E⊗e Jahn–Teller model with spin–orbit splitting: which of two sectors lies lower

A doublet (σz = ±1, σ₊ = σ₋† = |↑⟩⟨↓|) couples to the two circular components a and b of an untruncated vibration. In units of a's quantum,
H = a†a + b†b + 1.5σz + 0.8(aσ₊ + a†σ₋) + 0.8(b†σ₊ + bσ₋).
E₁ is the lowest energy among the states that H connects to |0,0,↓⟩ (no quanta in a, none in b), and E₂ the same for |0,0,↑⟩. Enclose E₂ − E₁.

Bounds are rounded outwards (lower ones down, upper ones up), and pivots are rounded down. Gaps come from the printed numbers.

First sector. aσ₊ annihilates |0,0,↓⟩, and b†σ₊ and a†σ₋ alternately generate |0,0,↓⟩, |0,1,↑⟩, |1,1,↓⟩, |1,2,↑⟩, |2,2,↓⟩, …. In this chain d(n) = ⟨n|H|n⟩ and β(n) = ⟨n−1|H|n⟩², counting sites from 0.
|j,j,↓⟩: d(2j) = j + j − 1.5 = 2j − 1.5, β(2j) = 0.64j.
|j,j+1,↑⟩: d(2j+1) = j + (j+1) + 1.5 = 2j + 2.5, β(2j+1) = 0.64(j+1).
Thus d = −1.5, 2.5, 0.5, 4.5, 2.5, 6.5, 4.5, 8.5, … and β = 0, 0.64, 0.64, 1.28, 1.28, 1.92, 1.92, 2.56, ….

Second sector. bσ₋ annihilates |0,0,↑⟩, and a†σ₋ and b†σ₊ alternately generate |0,0,↑⟩, |1,0,↓⟩, |1,1,↑⟩, |2,1,↓⟩, |2,2,↑⟩, ….
|j,j,↑⟩: d(2j) = j + j + 1.5 = 2j + 1.5, β(2j) = 0.64j.
|j+1,j,↓⟩: d(2j+1) = (j+1) + j − 1.5 = 2j − 0.5, β(2j+1) = 0.64(j+1).
Thus d = 1.5, −0.5, 3.5, 1.5, 5.5, 3.5, 7.5, 5.5, … and β = 0, 0.64, 0.64, 1.28, 1.28, 1.92, 1.92, 2.56, ….

In the first sector, ψ = (50, −10, 4, −1) has Σψ² = 2617 and Σdψ² = −3750 + 250 + 8 + 4.5 = −3487.5, and the links subtract 2(500√0.64 + 40√0.64 + 4√1.28) ≥ 873, so ⟨H⟩ ≤ (−3487.5 − 873)/2617 ≤ −1.666. For any weight q > 0, a link can lower the energy by at most qψ(n)² + (β/q)ψ(n−1)², by a completed square. So H ≥ diag R, with R(n) = d(n) − q(n) − β(n+1)/q(n+1) and q(0) = 0. In the second sector, q(2j) = 1.6j and q(2j+1) = j+1 give
R(2j) = 2j + 1.5 − 1.6j − 0.64 = 0.4j + 0.86,
R(2j+1) = 2j − 0.5 − (j+1) − 0.4 = j − 1.9.
Beyond site 3, R(n) ≥ R(5) = 0.1 ≥ x = −0.933, so there the pivots of H − x, eliminated inwards by p(n) = d(n) − x − β(n+1)/p(n+1), are at least q(n). From q(4) = 3.2, rounding down:
p(3): 2.433 − 1.28/3.2 → 2.033
p(2): 4.433 − 1.28/2.033 → 3.803
p(1): 0.433 − 0.64/3.803 → 0.264
p(0): 2.433 − 0.64/0.264 → 0.008
All are positive, so E₂ ≥ −0.933 > −1.666 ≥ E₁.

Conversely, for E₂, ψ = (7, −20, 4, −2) has Σψ² = 469 and Σdψ² = 73.5 − 200 + 56 + 6 = −64.5, and the links subtract 2(140√0.64 + 80√0.64 + 8√1.28) ≥ 370.1, so ⟨H⟩ ≤ (−64.5 − 370.1)/469 ≤ −0.926. For E₁, q(2j) = 1.6j and q(2j+1) = 1.6(j+1) give
R(2j) = 2j − 1.5 − 1.6j − 0.4 = 0.4j − 1.9,
R(2j+1) = 2j + 2.5 − 1.6(j+1) − 0.4 = 0.4j + 0.5.
Beyond site 3, R(n) ≥ R(4) = −1.1 ≥ x = −1.668, and from q(4) = 3.2:
p(3): 6.168 − 1.28/3.2 → 5.768
p(2): 2.168 − 1.28/5.768 → 1.946
p(1): 4.168 − 0.64/1.946 → 3.839
p(0): 0.168 − 0.64/3.839 → 0.001
Hence 0.733 ≤ E₂ − E₁ ≤ −0.926 + 1.668 = 0.742.

With more digits, and the two gaps' sum relative to the splitting of about 0.737:
last site kept | E₁ | E₂ | both gaps/splitting | decided | time
1 | [−1.670, −1.654] | [−1.15, −0.78] | 0.52 | yes | 7 ms
2 | [−1.6682, −1.6653] | [−0.932, −0.910] | 0.034 | yes | 6 ms
3 | [−1.666768, −1.666667] | [−0.9316, −0.9277] | 0.0054 | yes | 6 ms
4 | [−1.6667512, −1.6667426] | [−0.92965, −0.92943] | 3.1e-4 | yes | 6 ms
5 | [−1.66674770, −1.66674742] | [−0.929585, −0.929569] | 2.2e-5 | yes | 7 ms
So 0.737162 ≤ E₂ − E₁ ≤ 0.737179 from the last row, against 1 without the coupling. The last row's upper states have ⟨a†a⟩ ≈ 0.00728, ⟨b†b⟩ ≈ 0.0489 and ⟨σz⟩ ≈ −0.917, against ⟨a†a⟩ ≈ 0.917, ⟨b†b⟩ ≈ 0.0475 and ⟨σz⟩ ≈ −0.739 (uncertified).

With the couplings scaled by λ:
λ | E₂ − E₁
0.25 | [0.980, 0.981]
0.5 | [0.924, 0.925]
0.75 | [0.840, 0.841]
1 | [0.737, 0.738]
1.25 | [0.623, 0.624]
1.5 | [0.507, 0.508]
2 | [0.292, 0.293]